Certifying the spin gap of an 11-site piece of the triangular lattice in the Hubbard model

The sites, with one orbital each, lie on a triangular grid:

               1
 2   3   4   5   6
   7       8
     9  10  11

The 15 nearest-neighbour bonds are 2–3–4–5–6, 9–10–11, 1–5, 1–6, 2–7, 3–7, 4–8, 5–8, 7–9, 8–10 and 8–11. The Hamiltonian is H = −t Σ hᵢⱼ + U Σ nᵢ↑nᵢ↓, where hᵢⱼ = Σσ (c†ᵢσ cⱼσ + h.c.) hops along a bond. Here t = 1 and U = 2, so energies are in units of t.

For 10 electrons in this finite lattice model, E(S) is the lowest energy with total spin S. Which spin lies lowest, and by how much?

Bounds are rounded outwards (lower ones down, upper ones up). Gaps and percentages come from the rounded numbers.

The one-electron levels are −2.9646, −2.1806, −1.8372, −1, −0.0820, 0.7528, 1 (twice), 1.5458, 1.7658 and 2, so 10 free electrons close a shell below a gap of 0.8348. Site by site, the frontier orbitals are (0.17, 0.44, 0.10, −0.38, −0.15, 0.17, −0.06, 0.03, −0.55, 0.01, 0.52) at −0.0820 and (0.20, −0.37, 0.55, 0.23, −0.36, 0.20, −0.27, −0.37, 0.02, 0.25, 0.15) at 0.7528. The table has the first four of the six possible spins.

S | multiplets | free electrons | E(S) ≤ (Lanczos vector)
0 | 60,984 | −16.13 | −12.072
1 | 98,010 | −15.29 | −11.578
2 | 45,375 | −13.29 | −10.137
3 | 8,470 | −10.46 | −8.078

The trial states suggest Δ = E(1) − E(0) ≈ 0.494, but a positive lower bound on Δ needs a lower bound on E(1) above −12.072. We minimize ⟨H⟩ over moments for which ⟨A†B⟩ is a positive semidefinite matrix, and verify the dual solution in interval arithmetic. The sector enters as ⟨A†Z⟩ = 0 for Z = Σnᵢ − 10 and the total Sᶻ − S and S⁺, which annihilate a multiplet's top state. Moments are averaged over the symmetry (1↔6). Rung 0 draws A and B from 1, cᵢσ, nᵢ, nᵢ↑nᵢ↓, cᵢ↑cᵢ↓ and the spins Sᵢ, and each later rung adds a family, all together with adjoints, spin-rotated images and i ↔ j.

rung | added | moments | seconds | E(0) ≥ | E(1) ≥ | Δ ≥ | Δ ≤
0 | – | 341 and 625 | 0.5 | −15.935 | −15.275 | −3.203 | 4.357
1 | nᵢ↓cᵢ↑ on the 11 sites | 478 and 899 | 0.8 | −12.637 | −12.105 | −0.033 | 1.059
2 | Sᶻᵢcⱼ↑ + S⁻ᵢcⱼ↓ on the 15 bonds | 1213 and 2445 | 6.6 | −12.252 | −11.771 | 0.301 | 0.674

Rung 2 is the first to prove Δ > 0, and the last bracket is 76% as wide as the expected gap. For the other spins, rung 1 without the condition on S⁺ gives E(S) ≥ −10.647 for all S ≥ 2. So the ground state is a singlet, and these bounds put every other spin at least 0.301 higher. The differences of each rung's two lower bounds, 0.532 and 0.481 from rung 1 on, are only estimates. At rung 1, a rotation-invariant mixture with only ⟨S²⟩ ≥ 2 has 478 moments and gives E(1) ≥ −12.637, a loss of 0.532. Keeping Sᶻ = 1 but dropping the condition on S⁺ gives −12.105, with no loss at these digits.

Some uncertified moments at rung 2, beside the symmetry-averaged trial states', are:

moment | S = 0, optimum | S = 0, trial | S = 1, optimum | S = 1, trial
⟨Sᶻ₁⟩ | 0.000 | 0.000 | 0.058 | 0.020
⟨Sᶻ₂⟩ | 0.000 | 0.000 | 0.218 | 0.260
⟨Sᶻ₃⟩ | 0.000 | 0.000 | 0.143 | 0.184
⟨Sᶻ₄⟩ | 0.000 | 0.000 | 0.077 | 0.063
⟨Sᶻ₅⟩ | 0.000 | 0.000 | 0.065 | 0.080
⟨Sᶻ₇⟩ | 0.000 | 0.000 | −0.010 | −0.044
⟨Sᶻ₈⟩ | 0.000 | 0.000 | 0.049 | 0.050
⟨Sᶻ₉⟩ | 0.000 | 0.000 | 0.166 | 0.200
⟨h₁₅⟩ | 0.879 | 0.876 | 0.852 | 0.826
⟨h₁₆⟩ | 1.526 | 1.546 | 1.410 | 1.558
⟨h₂₃⟩ | 1.228 | 1.325 | 0.736 | 0.560
⟨h₂₇⟩ | 0.893 | 0.817 | 1.131 | 1.196
⟨h₃₄⟩ | 0.872 | 0.785 | 1.064 | 1.113
⟨h₃₇⟩ | 0.877 | 0.926 | 0.846 | 0.882
⟨h₄₅⟩ | 1.061 | 1.125 | 0.862 | 0.852
⟨h₄₈⟩ | 1.001 | 1.029 | 0.927 | 0.941
electrons per orbital at −0.0820 | 1.735 | 1.871 | 1.079 | 1.010
electrons per orbital at 0.7528 | 0.203 | 0.065 | 0.776 | 0.907
electrons per orbital at 1.0000 | 0.073 | 0.062 | 0.149 | 0.092
electrons per orbital at 1.5458 | 0.042 | 0.046 | 0.049 | 0.041

For other values of U the first rungs give these lower bounds on Δ.

U | E(0) ≤ | E(1) ≤ | difference | rung 1 | rung 2
−8 | −44.723 | −39.996 | 4.727 | 2.681 | 3.098
−2 | −21.523 | −20.237 | 1.286 | 0.773 | 0.909
1 | −13.932 | −13.275 | 0.657 | 0.493 | 0.593
4 | −9.358 | −9.084 | 0.274 | −0.905 | −0.177
8 | −6.720 | −6.558 | 0.162 | −1.428 | −0.482
16 | −4.943 | −4.853 | 0.090 | −1.396 | −0.515